Delsarte–Yudin bounds for 12 particles on a circle with the double-Gaussian potential exp(−2.5r²) − 0.25 exp(−0.625r²)

N = 12 classical particles lie on the unit circle in ℝ², and r is the chord between two. The energy E sums exp(−2.5r²) − 0.25 exp(−0.625r²) over all 66 pairs, and E₀ is its minimum. Particles may coincide.

Bounds, including those on the energy's second difference in N, are rounded outwards (lower ones down, upper ones up). Gaps and the slack on the trial come from the printed bounds, and shares of the slack are rounded so that they add up.

Write exp(−2.5r²) − 0.25 exp(−0.625r²) as f(t), with t = x·y = 1 − r²/2. For a pair at the angle θ put P_k(t) = cos kθ. By the addition theorem, each structure factor S_k = 1 + (1/6) Σ_pairs P_k(t) is a sum of squares. For h = Σ c_k P_k,
E = 72 c₀ − 6 h(1) + Σ_pairs (f − h) + 6 Σ_(k≥1) c_k S_k,
so E₀ ≥ 72 c₀ − 6 h(1) if h ≤ f and c₁, c₂, … ≥ 0. Numerically f = 0.0811 + 0.220 P₁ + 0.204 P₂ + 0.133 P₃ + 0.0679 P₄ + 0.0290 P₅ + 0.0107 P₆ + 0.00346 P₇ + 0.000999 P₈ + … No coefficient with 1 ≤ k ≤ 20 is below −10⁻⁵.

Linear programs find h, and interval arithmetic proves h ≤ f. The dual optimum (uncertified) gives a particle w partners at each contact point t, and its first negative S_k shows the least degree worth trying next.
degree | t (w) with w ≥ 0.01 | f(t) | lower bound | next S_k ≤ −0.002 (k ≤ 30) | seconds
1 | 0.261 (11) | −0.074 | −4.92 | S₂ = −8.5 | 0.03
2 | −1 (3.9), 0.4 (7.1) | −0.02, −0.068 | −3.41 | S₃ = −9.6 | 0.06
3 | −0.725 (5.8), 0.613 (5.2) | −0.029, −0.01 | −1.30 | S₄ = −9.3 | 0.06
4 | −1 (2.3), −0.347 (4.6), 0.722 (4.1) | −0.02, −0.045, 0.072 | 0.21 | S₅ = −9.0 | 0.07
5 | −0.873 (3.9), −0.052 (3.8), 0.783 (3.3) | −0.024, −0.062, 0.147 | 0.942 | S₆ = −8.6 | 0.06
7 | −0.928 (2.9), −0.419 (2.9), 0.305 (2.8), 0.842 (2.4) | −0.022, −0.042, −0.074, 0.249 | 1.3086 | S₈ = −7.2 | 0.06
9 | −0.956 (2.3), −0.625 (2.3), −0.086 (2.2), 0.47 (2.2), 0.863 (2.1) | −0.022, −0.032, −0.06, −0.058, 0.293 | 1.337326 | S₁₀ = −4.0 | 0.07
12 | −1 (1), −0.866 (2), −0.5 (2), 0 (2), 0.5 (2), 0.866 (2) | −0.02, −0.024, −0.038, −0.065, −0.052, 0.3 | 1.3380815 | – | 0.08

The best of 300 descents has, numerically, the same distances around every particle. Its pairs lie at t = −1 (×6), −0.866 (×12), −1/2 (×12), 0 (×12), 1/2 (×12), 0.866 (×12), where f = −0.02048, −0.02417, −0.03779, −0.06489, −0.05173, 0.3003 (at the unrounded t). Its S_k start 0, 0, 0, 0, 0, 0, 0, 0. Its verified energy gives 1.3380815 ≤ E₀ ≤ 1.3380816. Random positions average 5.351, so the correlation energy (the amount that the upper bound saves) is 4.013. Relative to the correlation energy, the gap is 156% at degree 1, 118% at 2, 66% at 3, 28% at 4, 9.9% at 5, 0.73% at 7, 0.019% at 9 and under 0.0001% at 12.

A short certificate is exactly
h = 0.080881 + 0.21941 P₁ + 0.20379 P₂ + 0.13253 P₃ + 0.06761 P₄ + 0.02875 P₅ + 0.01048 P₆ + 0.0033 P₇ + 0.00088 P₈ + 0.00017 P₉,
with h ≤ f proved on 16 subintervals. It has h(1) = 0.747801 against f(1) = 0.75, so E₀ ≥ 1.33662. Its slack on the trial is 0.00146. From unrounded values, the S_k supply under 0.1% of that. The table shares out the rest, assigning the trial's pairs to the nearest local minimum of f − h.
t | P₁, P₂, P₃, P₄, P₅, P₆, P₇, P₈, P₉ | f | h | pairs | share of slack
−0.953 | −0.953, 0.816, −0.603, 0.333, −0.032, −0.273, 0.551, −0.778, 0.932 | −0.021706 | −0.021724 | 18 | 45.6%
−0.634 | −0.634, −0.196, 0.883, −0.923, 0.288, 0.558, −0.996, 0.704, 0.103 | −0.032143 | −0.032144 | 12 | 19.2%
−0.064 | −0.064, −0.992, 0.191, 0.967, −0.315, −0.927, 0.433, 0.872, −0.545 | −0.061227 | −0.061232 | 12 | 8.9%
0.464 | 0.464, −0.569, −0.992, −0.352, 0.666, 0.97, 0.234, −0.753, −0.932 | −0.059364 | −0.059379 | 12 | 15.4%
0.863 | 0.863, 0.49, −0.018, −0.521, −0.881, −0.999, −0.844, −0.458, 0.054 | 0.293438 | 0.293425 | 12 | 10.9%

The same h gives E₀ ≥ 0.0404405N² − 0.3739005N for every N.
N | lower | upper
10 | 0.30504 | 0.30718
11 | 0.780395 | 0.781260
12 | 1.33662 | 1.3380816
13 | 1.97373 | 1.97646
14 | 2.69173 | 2.69603
With the best bounds for 12, this puts E₀(13) − 2E₀(12) + E₀(11) between 0.0779 and 0.0816.